Free energy of the Blume–Capel model on a two-dimensional net with coordination 5 and 6

The infinite net has sites A, B and C in each cell (x,y). The bonds are A–A(0,1), A–B, A–B(−1,0), A–C, A–C(−1,0), B–B(0,1), B–C, C–C(0,1) and their translates, where a bare letter means cell 0. Each site has a spin σ = +1, 0 or −1. The Boltzmann weight has a factor (2/3)^(σᵢσⱼ) for each bond and (1/2)^(σᵢ²) for each site. Z sums these weights on a box of N sites with free boundaries. Bound p = lim (ln Z)/N, which is −βf per site.

Bounds are rounded outwards (lower ones down, upper ones up). Gaps and percentages come from the printed numbers.

Give the states +, 0, − independent probabilities (1/4, 1/2, 1/4) on every site. By Gibbs–Bogoliubov, p is at least any state's entropy plus its mean log weight, here 1.0397 + (1/2) ln(1/2), so p ≥ 0.6931.

Order the sites by y, then x, then letter, and write the weight as a product of one factor W per site, which depends on that site and on a few earlier ones, its shield. Summing over the last site turns its W into a number R(shield), and so on backwards, so each site multiplies Z by between min R and max R. Moving a positive factor from some sites in one W to their translates in another leaves p unchanged, and can make R more even. Each site is numbered 0, and its shield 1, 2, … is the first k of its list, but always includes those before the semicolon, with which it interacts.
A: C(−1,0), B(−1,0), A(0,−1); B(0,−1), C(0,−1), A(1,−1), B(1,−1)
B: A, B(0,−1); A(1,−1), C(0,−1), B(1,−1), C(1,−1), A(2,−1)
C: B, A, C(0,−1); A(1,−1), B(1,−1), C(1,−1), A(2,−1)
Shield states are listed up to reversing all spins.

With nothing moved, only the sites that interact with site 0 matter.
A: W = (2/3)^(σ₀σ₁ + σ₀σ₂ + σ₀σ₃) · (1/2)^(σ₀²), so R(+++) = 4/27 + 1 + 27/16 = 1225/432, R(++0) = R(+0+) = R(0++) = 2/9 + 1 + 9/8 = 169/72, R(+0−) = R(+−0) = R(0+−) = R(000) = 2×1/2 + 1 = 2, and otherwise R = 25/12.
B: W = (2/3)^(σ₀σ₁ + σ₀σ₂) · (1/2)^(σ₀²), so R(++) = 2/9 + 1 + 9/8 = 169/72, R(+0) = R(0+) = 1/3 + 1 + 3/4 = 25/12, R(+−) = R(00) = 2×1/2 + 1 = 2.
C: W = (2/3)^(σ₀σ₁ + σ₀σ₂ + σ₀σ₃) · (1/2)^(σ₀²), so R(+++) = 4/27 + 1 + 27/16 = 1225/432, R(++0) = R(+0+) = R(0++) = 2/9 + 1 + 9/8 = 169/72, R(+0−) = R(+−0) = R(0+−) = R(000) = 2×1/2 + 1 = 2, and otherwise R = 25/12.
Hence 2 × 2 × 2 ≤ e^(3p) ≤ 1225/432 × 169/72 × 1225/432, and 0.693 ≤ p ≤ 0.980.

At k = 2, move factors from 1,2 of A to 0,1 of C and 1,2 of C to 0,1 of B.
A: W = (2/3)^(σ₀σ₁ + σ₀σ₂ + σ₀σ₃) · (1/2)^(σ₀²) · (6/7)^(σ₁σ₂), so R(+++) = R(+−+) = R(+−−) = 8/63 + 6/7 + 81/56 = 175/72, R(++0) = 169/84, R(++−) = 2/7 + 6/7 + 9/14 = 25/14, R(+0+) = R(0++) = 169/72, R(+00) = R(0+0) = R(00+) = 25/12, R(+0−) = R(0+−) = R(000) = 2, R(+−0) = 7/3.
B: W = (2/3)^(σ₀σ₁ + σ₀σ₂) · (1/2)^(σ₀²) · (10/9)^(σ₀σ₁), so R(++) = 0.2469 + 1 + 1.0125 ≈ 2.259, R(+0) = 0.370 + 1 + 0.675 = 2.045, R(+−) = 0.556 + 1 + 0.450 = 2.006, R(0+) = 0.333 + 1 + 0.750 = 2.083, R(00) = 2×0.500 + 1 = 2.000.
C: W = (2/3)^(σ₀σ₁ + σ₀σ₂ + σ₀σ₃) · (1/2)^(σ₀²) · (7/6)^(σ₀σ₁) · (9/10)^(σ₁σ₂), so R(+++) = 2.357, R(++0) = 2.001, R(++−) = 0.350 + 0.900 + 0.579 = 1.829, R(+0+) = 2.224, R(+00) = 2.032, R(+0−) = 2.012, R(+−+) = 2.257, R(+−0) = 2.235, R(+−−) = 0.9722 + 1.1111 + 0.3175 ≈ 2.401, R(0++) = 2.347, R(0+0) = R(00+) = 2.083, R(0+−) = R(000) = 2.000.
Hence, rounding outwards, 25/14 × 2.000 × 1.828 ≤ e^(3p) ≤ 175/72 × 2.260 × 2.401, and 0.625 ≤ p ≤ 0.860.

At k = 4, move factors from 2,3 of A to 0,3 of B; 1,2 of A to 0,1 of C; 1,3 of A to 0,4 of C; 1,2 of B to 0,4 of A; 1,2 of C to 0,1 of B and 1,3 of C to 0,4 of B.
A: W = (2/3)^(σ₀σ₁ + σ₀σ₂ + σ₀σ₃) · (1/2)^(σ₀²) · (12/13)^(σ₁σ₃ + σ₂σ₃) · (11/12)^(−σ₀σ₄ + σ₁σ₂). The 41 sums run from R(0000) = 2×0.500 + 1 = 2.000 to R(+++−) = 0.106 + 0.781 + 1.438 = 2.325.
B: W = (2/3)^(σ₀σ₁ + σ₀σ₂) · (1/2)^(σ₀²) · (13/12)^(σ₀σ₃) · (11/12)^(σ₁σ₂) · (14/13)^(σ₀σ₁) · (17/16)^(σ₀σ₄). The 41 sums run from R(0000) = 2×0.500 + 1 = 2.000 to R(++−−) = 0.19059 + 0.91667 + 1.10223 ≈ 2.209.
C: W = (2/3)^(σ₀σ₁ + σ₀σ₂ + σ₀σ₃) · (1/2)^(σ₀²) · (12/11)^(σ₀σ₁) · (13/12)^(σ₀σ₄) · (13/14)^(σ₁σ₂) · (16/17)^(σ₁σ₃). The 41 sums run from R(0+−0) = 2×0.500 + 1 = 2.000 to R(+−−+) = 1.014 + 1.144 + 0.323 = 2.481.
Hence, rounding outwards, 2.000 × 2.000 × 2.000 ≤ e^(3p) ≤ 2.326 × 2.210 × 2.482, and 0.693 ≤ p ≤ 0.849.

Next, arbitrary moved factors are optimized for each side separately, the lower one by a local search. The upper bound is then the Markov entropy decomposition, which replaces the entropy per site by that of a site given its shield. Gaps are relative to Δ = p − 0.6365, the gain over uniformly random states, which is 0.113 at the midpoint of the best bounds.
k | shield states | p ≥ | p ≤ | gap/Δ | time
2 | 33 | 0.699 | 0.794 | 84% | 0.1 s
3 | 42 | 0.703 | 0.790 | 77% | 0.2 s
4 | 123 | 0.733 | 0.766 | 29% | 0.2 s
5 | 366 | 0.740 | 0.759 | 17% | 0.5 s
6 | 1,095 | 0.7464 | 0.7532 | 6.0% | 1 s
7 | 3,282 | 0.7470 | 0.7528 | 5.1% | 14 s

Adding A(1,−1) for A, C(1,−1) for B and C(1,−1) for C at k = 6 divides the gap by 2.8, while adding A(1,−1) for B at k = 3 removes 8.4% of it. The Bethe approximation, 0.7534, lies 0.53% of Δ above the best upper bound. At k = 5, the upper bound is 0.980 with nothing moved, 0.868 with one-site factors, 0.760 with pairs and 0.759 with triples, as with all factors.

The local distribution that attains the k = 7 upper bound has, uncertified, ⟨σᵢσⱼ⟩ = −0.125 and ⟨σᵢ²⟩ = 0.561, against 0 and 0.500 in the product state. With the weight (1/2)^(σᵢ²) changed to w^(σᵢ²), w = 2/5 gives p ≤ 0.6347 and w = 5/8 gives p ≤ 0.8848. As p is convex in ln w, with slope ⟨σᵢ²⟩, chords to p ≥ 0.7470 prove 0.50 ≤ ⟨σᵢ²⟩ ≤ 0.62, averaged over sites.